The first electron miniband of a nonpolar GaN/AlGaN superlattice with eight layers in 10.1 nm

At zero in-plane momentum, an electron's envelope u(z) has H = −(d/dz) p (d/dz) + V, with p = (38.1/m) meV nm² for a relative mass m. These model layers repeat without end:

layer | material | d (nm) | V (meV) | m
1 | Al0.25Ga0.75N | 1.2 | 400 | 0.23
2 | GaN | 1.5 | 0 | 0.2
3 | Al0.25Ga0.75N | 1.2 | 400 | 0.23
4 | GaN | 1.2 | 0 | 0.2
5 | Al0.25Ga0.75N | 1 | 400 | 0.23
6 | GaN | 1.5 | 0 | 0.2
7 | Al0.25Ga0.75N | 1 | 400 | 0.23
8 | GaN | 1.5 | 0 | 0.2

Enclose miniband 1 for all Bloch vectors, in meV.

All bounds are rounded outwards (lower ones down, upper ones up). Widths, gaps and percentages come from the printed bounds.

A free (Neumann) cut lets u jump, so it can only lower the levels. A hard (Dirichlet) one forces u = 0, and can only raise them. Neither leaves any dependence on the Bloch vector. Cutting all eight interfaces leaves boxes with levels V + p(jπ/d)², from j = 0 if free and j = 1 if hard. Here p ≈ 165.65, 190.5, 165.65, 190.5, 165.65, 190.5, 165.65, 190.5 and pπ²/d² ≈ 1135, 836, 1135, 1306, 1635, 836, 1635, 836. Rounded outwards, the free levels start 0, 0 and the hard ones 836, 836.

Cutting through the middles of layers 1, 3, 5 and 7 leaves four wells.

between layers | lowest free levels ≥ | lowest hard levels ≤
1 and 3 | 146.6 | 281.8, 1116.6
3 and 5 | 166.9 | 381.1
5 and 7 | 135.0, 569.2 | 310.8
7 and 1 | 140.7 | 295.8

Sorted, these put miniband 1 in [135.0, 281.8] and miniband 2 above 140.7, which doesn't separate them.

Each level is certified by a count. A layer's solution with end values u and w gives ⟨H − E⟩ = a(u² + w²) − 2buw, where q = √(|E − V|/p), a = pq cot qd and b = pq/sin qd (hyperbolic if E < V). Adding these forms gives an exact Schur complement, a cyclic matrix in which neighbouring interfaces couple by −b (the last by +b if u is antiperiodic). So the levels below E number Σ ⌊qd/π⌋, over layers with E > V, plus that matrix's negative pivots (Wittrick–Williams).

By Floquet theory the bottom of miniband 1 is the first periodic level. At E = 144.8, with p and q unrounded in the later columns:

layer | E − V | q | qd | a | b
1 | −255.2 | 1.2412 | 1.489 | 227.64 | 97.70
2 | 144.8 | 0.8718 | 1.308 | 44.72 | 172.00
3 | −255.2 | 1.2412 | 1.489 | 227.64 | 97.70
4 | 144.8 | 0.8718 | 1.046 | 96.11 | 191.89
5 | −255.2 | 1.2412 | 1.241 | 243.09 | 129.69
6 | 144.8 | 0.8718 | 1.308 | 44.72 | 172.00
7 | −255.2 | 1.2412 | 1.241 | 243.09 | 129.69
8 | 144.8 | 0.8718 | 1.308 | 44.72 | 172.00

From the interface before layer 1, the diagonal is 272.36, 272.36, 272.36, 323.75, 339.20, 287.81, 287.81, 287.81 and the corner entry −172.00. These rounded entries have pivots 272, 237, 148, 259, 197, 202, 142, 0.60, of the same signs as the exact ones, so the count is 0 + 0 = 0 and the bottom is above 144.8.

The top of miniband 1 is the first antiperiodic level. At E = 154.2:

layer | E − V | q | qd | a | b
1 | −245.8 | 1.2181 | 1.462 | 224.707 | 98.874
2 | 154.2 | 0.8997 | 1.350 | 38.553 | 175.674
3 | −245.8 | 1.2181 | 1.462 | 224.707 | 98.874
4 | 154.2 | 0.8997 | 1.080 | 91.675 | 194.369
5 | −245.8 | 1.2181 | 1.218 | 240.478 | 130.814
6 | 154.2 | 0.8997 | 1.350 | 38.553 | 175.674
7 | −245.8 | 1.2181 | 1.218 | 240.478 | 130.814
8 | 154.2 | 0.8997 | 1.350 | 38.553 | 175.674

From the interface before layer 1, the diagonal is 263.260, 263.260, 263.260, 316.382, 332.153, 279.031, 279.031, 279.031 and the corner entry 175.674. These rounded entries have pivots 263, 226, 127, 239, 174, 181, 108, −0.099, of the same signs as the exact ones, so the count is 0 + 1 = 1 and the top is below 154.2.

Bisecting on the same count gives the levels for each choice of cut:

cut at | bottom ≥ | top ≤ | excess over the last row's width | time
every interface | 0 | 836 | 8870% | –
every barrier | 135.0 | 281.8 | 1475% | 0.3 s
middle of layer 1 only | 143.9 | 159.9 | 72% | 0.1 s on average
middle of layer 2 only | 144.2 | 155.8 | 24% | –
middle of layer 3 only | 144.52 | 154.20 | 3.9% | –
middle of layer 4 only | 143.9 | 155.5 | 24% | –
middle of layer 5 only | 141.3 | 159.3 | 93% | –
middle of layer 6 only | 143.4 | 164.2 | 123% | –
middle of layer 7 only | 144.8 | 167.8 | 147% | –
middle of layer 8 only | 143.2 | 166.3 | 148% | –
no cut | 144.87 | 154.19 | – | 0.1 s

The free cut in layer 5 loses about 3.6 at the bottom. Adding γu² just after it and subtracting γu² just before it changes nothing in the uncut crystal, but makes the bound 143.85 at γ = 23, 144.87 at γ = 46 and 134.90 at γ = 93 meV nm. These γ are chosen from the uncut crystal's edge state, as about half, once and twice its p(du/dz)/u ≈ 46.3 there.

With no cut, the bottom is also at most 144.88 and the top at least 154.18, so the width lies in [9.30, 9.32]. Miniband 2 starts in [168.05, 168.06], so the gap above lies in [13.86, 13.88].